The vertical singlet–triplet gap of pyrrolide, by partitioning

Pyrrolide, C₄H₄N⁻, is the planar ring N–CH–CH–CH–CH, numbered 1 to 5 in that order. The ring atoms lie on a circle in the yz plane, with z pointing from its centre to N1 and numbers increasing from +z towards +y, and outside bonds are radial. Its bonds, and their symmetric copies, are N1–C2 = 1.35, C2–C3 = 1.41, C3–C4 = 1.42 and C–H = 1.09 Å. Ĥ is the Coulomb Hamiltonian of 6 π electrons (30 more are frozen) in 5 orbitals: π₁² π₂² π₃² of Hartree–Fock (RHF) in cc-pVDZ, and the 2 virtual π combinations closest to the STO-3G space. Its rounded integrals define a finite-basis problem, not the continuum one. Energies are in mEh, with totals counted from E(RHF) = −208.218 Eh. The Fock levels are π₁ −301 (28% on N1), π₂ −90 (36% on N1), π₃ −64 (36% each on C2 and C5), π₄ 567 (36% on N1) and π₅ 576 (36% each on C3 and C4). Percentages are uncertified weights of orbitals on atoms and, below, of vectors in excitations i → a of the RHF determinant (only the largest are listed). The active orbitals are then relaxed to minimize the mean energy of the two states below (CASSCF), and keep their names.

Bound G = E(triplet) − E(singlet) between the lowest states of each spin in these orbitals (labels in C₂v), from growing sets of perturbatively selected configurations. Bounds are rounded outwards. Widths are taken from the printed bounds; other table entries, intermediate steps and diagnostics use unrounded values.

As an exception, the bounds on G come from the printed bounds on the two energies. The Ritz bound U is rounded up.

Each set starts from the heaviest configuration in its spin's lowest state, as found by an untimed diagonalization. The kept configurations give a Ritz bound U, with residual r. Replacing Ĥ's block among the others by anything smaller gives a lower bound, as a small Schur complement. Two choices are a flat floor q, and a scaled diagonal U + κ(D − U), with D each configuration's mean energy. The best q and κ are found from that whole block, and proved by Cholesky factorizations. For small r, the scaled bound is usually about U − e₂/κ, where e₂ = Σr²/(D − U) is the second-order correction.

The singlet (28 ¹A₁ states) starts from RHF's occupations. Its largest second-order terms are 11.1 (π₂ π₃ → π₄ π₅), 7.00 (π₃² → π₄²) and 6.91 (π₂² → π₅²). With a residual norm of 189.10 and q = 220, the flat bound is 110.73 − √(109.27² + 189.10²) ≈ −107.7.
kept | ms | U | ‖r‖ | q | flat bound | e₂ | κ | scaled bound | state that limits κ
1 | 5 | 1.5 | 189 | 220 | −107.7 | 49.1 | 0.45 | −84.6 | 31% π₂ → π₄
3 | 4 | −8.5 | 165 | 244 | −90.6 | 35.3 | 0.50 | −69.8 | 39% π₃ → π₅
4 | 4 | −14.7 | 152 | 248 | −84.4 | 28.3 | 0.53 | −62.9 | 38% π₃ → π₅
6 | 4 | −24.9 | 127 | 268 | −73.3 | 18.0 | 0.59 | −54.0 | 40% π₃ → π₅
9 | 5 | −34.6 | 99.7 | 293 | −64.6 | 9.77 | 0.67 | −49.5 | 51% π₂ → π₄
13 | 4 | −43.9 | 40.5 | 310 | −49.3 | 1.31 | 0.73 | −45.9 | 23% π₂ → π₄
With 9 kept, the scaled bound is 4.1 under the uncertified −45.406, and the flat one 19. Plain U − e₂ is no bound: with 3 kept it gives −43.8, above that −45.406.

The triplet (24 ³B₂ states) starts from π₃ → π₄. Left outside is a state that is 88% π₂ → π₅, too low for a useful κ. With a residual norm of 150.49 and q = 196, the flat bound is 201.53 − √(5.53² + 150.49²) ≈ 50.9.
kept | ms | U | ‖r‖ | q | flat bound | e₂ | κ | scaled bound | state that limits κ
1 | 3 | 207.1 | 150 | 196 | 50.9 | – | – | – | 88% π₂ → π₅
2 | 3 | 204.5 | 150 | 360 | 113.4 | 47.4 | 0.45 | 129.1 | 48% π₁ → π₅
3 | 4 | 188.0 | 133 | 455 | 131.9 | 25.9 | 0.59 | 145.6 | 38% π₂ π₃ → π₄²
5 | 4 | 175.2 | 94.0 | 466 | 140.5 | 12.2 | 0.63 | 148.2 | 42% π₂ π₃ → π₄²
8 | 4 | 171.6 | 76.6 | 469 | 144.7 | 9.03 | 0.63 | 149.1 | 24% π₂ π₃ → π₄²
11 | 4 | 167.4 | 69.7 | 536 | 150.0 | 6.63 | 0.67 | 152.2 | 39% π₂ π₃ → π₅²
With 8 kept, the scaled bound is 10 under the uncertified 159.092, and the flat one 14. Plain U − e₂ is no bound: with 3 kept it gives 162.1, above that 159.092. Ignoring the signs outside the kept 8, as Gershgorin's discs do, would cut κ from 0.63 to 0.38.

Factorizations show that no other symmetry of either spin in this space falls below its bound. Row by row, with the better lower bound, G lies in [49.4, 291.7], [137.6, 274.3], [160.3, 250.9], [173.1, 229.2], [183.7, 221.1] and [196.1, 213.3]. The last is [5.33, 5.81] eV, with a width of 8.4% of the uncertified |G| = 204.5 mEh. In this space the singlet is lower, as row 1 is the first to show.